Three quarks of masses 3/2, 15 and 15 with a Coulomb strength of 0.4

In the 3D continuum (ħ = 1), with no exchange symmetry imposed, H = p₁²/3 + p₂²/30 + p₃²/30 + Σ (rᵢⱼ − 0.4/rᵢⱼ). Bound the lowest energy E at zero total momentum.

Final and intermediate bounds are rounded outwards (lower ones down, upper ones up), with their coefficients rounded in the safe direction. Gaps come from the printed numbers.

1. Sharing the kinetic energy. Each of these momenta is conjugate to its pair's separation, and is squared using p₁ + p₂ + p₃ = 0:
k₁₂ = 0.9p₁ − p₂/10, k₁₂² = 0.9p₁² + p₂²/10 − 0.09p₃²
k₁₃ = 0.9p₁ − p₃/10, k₁₃² = 0.9p₁² − 0.09p₂² + p₃²/10
k₂₃ = p₂/2 − p₃/2, k₂₃² = −p₁²/4 + p₂²/2 + p₃²/2
The kinetic energy is at least 0.193k₁₂² + 0.193k₁₃² + 0.0628k₂₃², term by term:
p₁²: 0.9·0.193 + 0.9·0.193 − (1/4)·0.0628 ≤ 1/3
p₂²: 0.1·0.193 − 0.09·0.193 + (1/2)·0.0628 ≤ 1/30
p₃²: −0.09·0.193 + 0.1·0.193 + (1/2)·0.0628 ≤ 1/30

2. The pairs. H is at least the sum of three pair Hamiltonians, each its ak² plus its potential. If φu > 0 and Q = r(h − ε)(φu)/φ ≥ 0, then h ≥ ε, by Barta's inequality. The polynomial u is the series solution of Q = 0, cut off and rounded down.
As 0.193 ≥ 1/5.19, pairs 12 and 13 are each at least h/5.19, with h = −∇² − 2.076/r + 5.19r.
ε = 3.43, φ = exp(−3.8r): Q = −ru″ − (2 − 7.6r)u′ + (5.524 − 17.87r + 5.19r²)u.
Then u = 1 + 2.762r + 3.063r² + 1.609r³ gives Q ≥ 0.000488r + 0.002672r² + 5.1722r³ − 12.856r⁴ + 8.3507r⁵ ≥ 0, as 12.856² ≤ 4·5.1722·8.3507.
As 0.0628 ≥ 1/16.0, pair 23 is at least h/16.0, with h = −∇² − 6.4/r + 16.0r.
ε = −3.98, φ = exp(−5.8r): Q = −ru″ − (2 − 11.6r)u′ + (5.2 − 29.66r + 16r²)u.
Then u = 1 + 2.6r + 2.336r² gives Q ≥ 0.004r + 5.2264r² − 27.686r³ + 37.376r⁴ ≥ 0, as 27.686² ≤ 4·5.2264·37.376.
So E ≥ 3.43/5.19 + 3.43/5.19 − 3.98/16.0 ≥ 1.073.

3. A Gaussian. Take ψ = exp(−(r₁₂² + r₁₃² + 7r₂₃²)/2), and read its coefficients as conductances, with Laplacian
L = [2, −1, −1; −1, 8, −7; −1, −7, 8].
With node 3 grounded, its inverse is [8, 1; 1, 2]/15.
The resistances Rᵢⱼ are 8 (12), 8 (13) and 2 (23), over 15. Each component of rᵢⱼ has the variance Rᵢⱼ/2, so ⟨r⟩ = 2√(R/π) and ⟨1/r⟩ = 2/√(πR), while ⟨pᵢ²⟩ = 3Lᵢᵢ/2. The kinetic energy is (3/4)(2/(3/2) + 8/15 + 8/15) = 1.8, Σ⟨1/r⟩ = 2√(15/π)·(1/√8 + 1/√8 + 1/√2) ≥ 6.1803, and Σ⟨r⟩ = 2(√8 + √8 + √2)/√(15π) ≤ 2.0602.

4. The upper bound. Stretching that state by t gives ⟨H⟩ ≤ 1.8/t² + 2.0602t − 2.4721/t. At t = 0.88, E ≤ 1.329.

Result: 1.073 ≤ E ≤ 1.329. The gap is 11.0% of the trial state's kinetic energy, 1.8/0.88² ≈ 2.32. Exact pair levels, which guided each ε, would give 1.131, and a basis of Gaussians gives 1.178 (both uncertified).

Second case. With no exchange symmetry imposed, H = p₁²/3 + p₂²/30 + p₃²/30 + Σ (rᵢⱼ − 1/rᵢⱼ).

1. Sharing the kinetic energy.
k₁₂ = 0.93p₁ − 0.07p₂, k₁₂² = 0.93p₁² + 0.07p₂² − 0.0651p₃²
k₁₃ = 0.93p₁ − 0.07p₃, k₁₃² = 0.93p₁² − 0.0651p₂² + 0.07p₃²
k₂₃ = p₂/2 − p₃/2, k₂₃² = −p₁²/4 + p₂²/2 + p₃²/2
The kinetic energy is at least 0.187k₁₂² + 0.187k₁₃² + 0.0648k₂₃², term by term:
p₁²: 0.93·0.187 + 0.93·0.187 − (1/4)·0.0648 ≤ 1/3
p₂²: 0.07·0.187 − 0.0651·0.187 + (1/2)·0.0648 ≤ 1/30
p₃²: −0.0651·0.187 + 0.07·0.187 + (1/2)·0.0648 ≤ 1/30

2. The pairs.
As 0.187 ≥ 1/5.35, pairs 12 and 13 are each at least h/5.35, with h = −∇² − 5.35/r + 5.35r.
ε = −4.52, φ = exp(−4.4r): Q = −ru″ − (2 − 8.8r)u′ + (3.45 − 14.84r + 5.35r²)u.
Then u = 1 + 1.725r + 1.048r² gives Q ≥ 0.00325r + 1.8114r² − 6.3236r³ + 5.6068r⁴ ≥ 0, as 6.3236² ≤ 4·1.8114·5.6068.
As 0.0648 ≥ 1/15.5, pair 23 is at least h/15.5, with h = −∇² − 15.5/r + 15.5r.
ε = −57.41, φ = exp(−8.9r): Q = −ru″ − (2 − 17.8r)u′ + (2.3 − 21.8r + 15.5r²)u.
Then u = 1 + 1.15r gives Q ≥ 1.315r − 9.57r² + 17.82r³ ≥ 0, as 9.57² ≤ 4·1.315·17.82.
So E ≥ −4.52/5.35 − 4.52/5.35 − 57.41/15.5 ≥ −5.394.

3. A Gaussian. Take ψ = exp(−(r₁₂² + r₁₃² + 12r₂₃²)/2), and read its coefficients as conductances, with Laplacian
L = [2, −1, −1; −1, 13, −12; −1, −12, 13].
With node 3 grounded, its inverse is [13, 1; 1, 2]/25.
The resistances Rᵢⱼ are 13 (12), 13 (13) and 2 (23), over 25. The kinetic energy is (3/4)(2/(3/2) + 13/15 + 13/15) = 2.3, Σ⟨1/r⟩ = 2√(25/π)·(1/√13 + 1/√13 + 1/√2) ≥ 7.1189, and Σ⟨r⟩ = 2(√13 + √13 + √2)/√(25π) ≤ 1.9466.

4. The upper bound. Stretching that state by t gives ⟨H⟩ ≤ 2.3/t² + 1.9466t − 7.1189/t. At t = 0.59, E ≤ −4.310.

Result: −5.394 ≤ E ≤ −4.310. The gap is 16.4% of the trial state's kinetic energy, 2.3/0.59² ≈ 6.61. Exact pair levels would give −5.342, and a basis of Gaussians gives −5.179 (both uncertified).